Pairing of 25 active protons in orbits of a spherical Nilsson potential: quasi-spin bounds

Above a frozen core, the model keeps four levels (0g7/2, 1d5/2, 0h11/2, 1d3/2) at ε = 0, 0.6, 2, 3 MeV, with room for 4, 3, 6, 2 time-reversed pairs. Of the 25 protons, one in 0g7/2 stays unpaired (seniority 1), and its fixed energy 0 is left out. With p_j pairs in level j, and S₊ = Σ S_j₊ creating a pair in any state,
H = 1.2 p₂ + 4 p₃ + 6 p₄ − G S₊S₋, G = 0.3 MeV.
Bound the lowest energy E in this sector.

Bounds are rounded outwards (lower ones down, upper ones up), and the terms that go into them to the safe side. Gaps come from the printed numbers, unless stated otherwise.

Blocking leaves Ω = 3, 3, 6, 2 places for 12 pairs. The levels are quasi-spins 3/2, 3/2, 3, 1, with S_j₊S_j₋ = p_j(Ω_j − p_j + 1). The Fermi sea p = (3, 3, 6, 0) gives E ≤ 27.6 − 0.3·(3·1 + 3·1 + 6·1) = 24. The total quasi-spin is ≤ 7, so its Casimir gives S₊S₋ ≤ 12·3 = 36 and E ≥ 27.6 − 0.3·36 = 16.8. The state φ that attains 36 fills each level to 6/7, and has energy (6/7)·39.6 − 10.8 ≤ 23.143.

Schur complement. The state φ draws 12 of 14 places without replacement, so its energy variance is (12·2/13)·[172.32/14 − (39.6/14)²] ≤ 7.9528. Orthogonal to φ the quasi-spin is ≤ 6, so S₊S₋ ≤ 11·2 and H ≥ 27.6 − 0.3·22 = 21. With φ's energy rounded down, the lower root of (23.1428 − E)(21 − E) = 7.9528 gives E ≥ 19.054.

Cauchy–Schwarz. Here the hole ordering S₊S₋ = S₋S₊ + 10 does better. With weights w = 0.113, 0.133, 0.455, 0.299 of sum 1, S₋S₊ ≤ Σ S_j₋S_j₊/w_j, so H ≥ Σ f_j(p_j) − 3 with convex f_j:
f₁ = −(0.3/0.113)(p + 1)(3 − p), increments −2.655, 2.655, 7.965
f₂ = 1.2 p − (0.3/0.133)(p + 1)(3 − p), increments −1.056, 3.456, 7.967
f₃ = 4 p − (0.3/0.455)(p + 1)(6 − p), increments 1.363, 2.681, 4.000, 5.319, 6.637, 7.956
f₄ = 6 p − (0.3/0.299)(p + 1)(2 − p), increments 6.000, 8.007
The 12 smallest increments end at 7.965 (next: 7.967) and give p = (3, 2, 6, 1), so E ≥ 0 − 4.367 + 24 + 3.9933 − 3 ≥ 20.626.

Two-level pieces. Write H as a sum of three pieces, each with one step of the spectrum and a share of G, so that E is at least the sum of their minima. With q pairs above level k, a piece is tridiagonal in q, for two quasi-spins that Perron–Frobenius makes maximal.
k | piece | quasi-spins | q | lowest ≥
1 | 1.2 q − 0.006 S₊S₋ | 3/2, 11/2 | 9 to 11 | 10.6182
2 | 2.8 q − 0.129 S₊S₋ | 3, 4 | 6 to 8 | 13.2464
3 | 2 q − 0.165 S₊S₋ | 6, 1 | 0 to 2 | −3.1550
Piece 1 has diagonal (10.62, 11.856, 13.116) and off-diagonal −0.006·(√60, √44). Shifted by −10.6182, its pivots are 0.00180, 0.0378, 2.5 > 0.
Piece 2 has diagonal (13.704, 16.504, 19.82) and off-diagonal −0.129·(√84, √80). Shifted by −13.2464, its pivots are 0.458, 0.203, 0.011 > 0.
Piece 3 has diagonal (−1.98, −1.96, −1.28) and off-diagonal −0.165·(√24, √44). Shifted by 3.1550, its pivots are 1.18, 0.639, 0.00010 > 0.
Summing all three, E ≥ 20.709.

Barta. No off-diagonal element of H is positive, so E is at least the least local energy Hψ/ψ of any ψ > 0. With the amplitude Π x_j^p_j on each placement of the 12 pairs, Hψ/ψ = Σ 2ε_j p_j − G[12 + (Σ p_j/x_j)(Σ (Ω_j − p_j) x_j)]. For x = 1, 0.8497, 0.4989, 0.2484, the five lowest of the 10 fillings p and the highest are
(3, 3, 6, 0): 27.6 − 0.3·(12 + 18.5572·0.4968) ≥ 21.234
(3, 1, 6, 2): 37.2 − 0.3·(12 + 24.2549·1.6994) ≥ 21.234
(1, 3, 6, 2): 39.6 − 0.3·(12 + 24.6087·2) ≥ 21.234
(3, 3, 4, 2): 31.6 − 0.3·(12 + 22.5999·0.9978) ≥ 21.234
(2, 2, 6, 2): 38.4 − 0.3·(12 + 24.4318·1.8497) ≥ 21.242
(2, 3, 6, 1): 33.6 − 0.3·(12 + 21.5829·1.2484) ≥ 21.916
So E ≥ 21.234.

The projected BCS state (S₁₊ + 0.84 S₂₊ + 0.47 S₃₊ + 0.24 S₄₊)¹²|blocked⟩/12! has a squared norm of about 0.000274, the t¹² coefficient of (1 + t)³ (1 + 0.7056 t)³ (1 + 0.2209 t)⁶ (1 + 0.0576 t)². It has ⟨p⟩ ≈ 2.90, 2.86, 5.13, 1.11 and, from unrounded values, Σ 2ε_j⟨p_j⟩ ≤ 30.62513 and ⟨S₊S₋⟩ ≥ 30.77607, so E ≤ 30.62513 − 0.3·30.77607 ≤ 21.3924. Barta's least and greatest local energies Hψ/ψ for a converged ψ > 0 (10 components, 10 ms) give 21.3891 ≤ E ≤ 21.3892, with ⟨p⟩ ≈ 2.90, 2.86, 5.14, 1.10. That upper bound is a gain of 2.6108 MeV on the sea, of which this projected state misses 0.12%.

The column G = 0.3 gives the gap from each lower bound above to 21.3892, as a share of that gain. The other two use their own gains, and retuned, unrounded bounds.
method | G = 0.075 | G = 0.3 | G = 1.2 | time
Casimir | 2600% | 176% | 26% | <1 ms
Schur | 2856% | 89% | 1.1% | <1 ms
Cauchy–Schwarz | 0.78% | 29% | 11% | 50 ms
two-level pieces | 80% | 26% | 1.1% | 30 ms
Barta | 79% | 5.9% | 0.17% | 20 ms